Completing the square for HeH₂³⁺ as a bent triatomic

Nuclei 1–3, of charges 2, 1, 1, are fixed in the xy plane with R₁₂ = 1.2, R₂₃ = 1.2 and an angle of 120° at 2, which the x axis bisects. An electron in ℝ³, at distances r₁, r₂, r₃ from them, has H = −½Δ − 2/r₁ − 1/r₂ − 1/r₃ in atomic units. We bound its ground energy E from below by an inequality that holds point by point.

Bounds are rounded outwards (lower ones down, upper ones up). Gaps, and the percentages of them closed, come from the printed numbers.

For any real vector field F, ‖∇ψ + Fψ‖² ≥ 0 shows that E is at least the infimum of W = V + ½div F − ½|F|², V being H's potential. With unit vectors uᵢ pointing away from the nuclei, div uᵢ = 2/rᵢ. So F = 2u₁ + u₂ + u₃ cancels V exactly, but reaches |F| = 4 far away and proves only E ≥ −8.

The point group is Cs, and no two sites are equivalent. The distances are
site | to 1 | to 2 | to 3
1 | 0 | 1.2 | 2.08
2 | 1.2 | 0 | 1.2
3 | 2.08 | 1.2 | 0

Keep those cusps but let F = Σ fᵢuᵢ weaken with tᵢ = rᵢ/(rᵢ + 1.2). Then V + ½div F = Σ [(fᵢ − Zᵢ)/rᵢ + ½uᵢ·∇fᵢ], Zᵢ being the charges. Tuning the coefficients, and then searching among round ones nearby, gives
f₁ = 2 − 2.7t₁ − 1.8t₁² + 3.3t₁t₂ + 2.3t₁t₃,
f₂ = 1 − 1.6t₂ − 1.6t₂² + 1.8t₂t₁ + 0.9t₂t₃,
f₃ = 1 − 0.7t₃ − 1.4t₃² − 0.6t₃t₁ + 0.7t₃t₂.
Far away every t is 1, so Σ fᵢ = 3.1 + 0.5 + (−1) = 2.6 and W = −3.38. At some nearer points, in floating point, with W from the two rounded columns before it:
point | all tᵢ | all fᵢ | V + ½div F | ½F² | W
centroid | 0.47 0.25 0.47 | 1.23 0.82 0.31 | −2.826 | 0.542 | −3.368
midway 1–2 | 0.33 0.33 0.57 | 1.70 0.66 0.17 | −2.564 | 0.427 | −2.991
midway 2–3 | 0.57 0.33 0.33 | 0.94 0.73 0.57 | −2.590 | 0.566 | −3.156
midway 1–3 | 0.46 0.33 0.46 | 1.37 0.71 0.35 | −2.587 | 0.762 | −3.349
1.2 beyond 1, seen from the centroid | 0.50 0.66 0.73 | 2.14 0.27 −0.14 | −0.562 | 2.557 | −3.119
At a nucleus W stays finite, but can depend on the direction of approach: −3.00 ± 0.42 at 1, −3.44 ± 0.09 at 2 and −3.23 ± 0.19 at 3. The lowest value that a search finds is −3.613, at the distances 0.61, 1.2, 2.1 from the nuclei. Points prove nothing between them, so interval arithmetic covers space, up to symmetry, with about 60000 boxes, and proves W ≥ −3.62 in all of them and beyond. Hence E ≥ −3.62.

W is concave in the coefficients, so tuning them is a convex problem. The proved floors below come from unrounded coefficients, tuned with a penalty on their size and a margin far away to spare boxes; the last column is the optimum without those, on sample points and uncertified. If ten million boxes give no proof, the penalty is raised, and the table counts only the last try. Gaps are measured from the top of −3.419 ≤ E ≤ −3.408, which 13 Sturmian shells give in 4.8 s.
terms in fᵢ | coefficients | E ≥ | gap/(−E) | boxes | time | optimum
tᵢ | 3 | −5.73 | 68% | 2000 | 0.2 s | −5.70
up to tᵢ² | 6 | −4.4 | 29% | 10000 | 0.2 s | −4.35
up to tᵢ⁴ | 12 | −3.97 | 16% | 90000 | 0.3 s | −3.95
up to tᵢ², tᵢtⱼ | 12 | −3.62 | 6.2% | 50000 | 0.5 s | −3.60
up to tᵢ³, tᵢtⱼ | 15 | −3.56 | 4.5% | 80000 | 0.8 s | −3.55
up to tᵢ⁴, tᵢtⱼ, tᵢ²tⱼ, tᵢtⱼ² | 30 | −3.436 | 0.82% | 4000000 | 7.5 s | −3.435
Row 4's own tuning proved only −3.63, so it shows the floor of an earlier field in its family.

From the optimum −4.35, two more powers of tᵢ close 42% of the gap, and the products tᵢtⱼ instead close 80%. Leaving out one product lowers the optimum −3.60 to −3.86 for t₁t₂ (1.2 apart), but widens the fourth row's optimal gap by under a fifth for t₁t₃ (2.08 apart) or t₂t₃ (1.2 apart).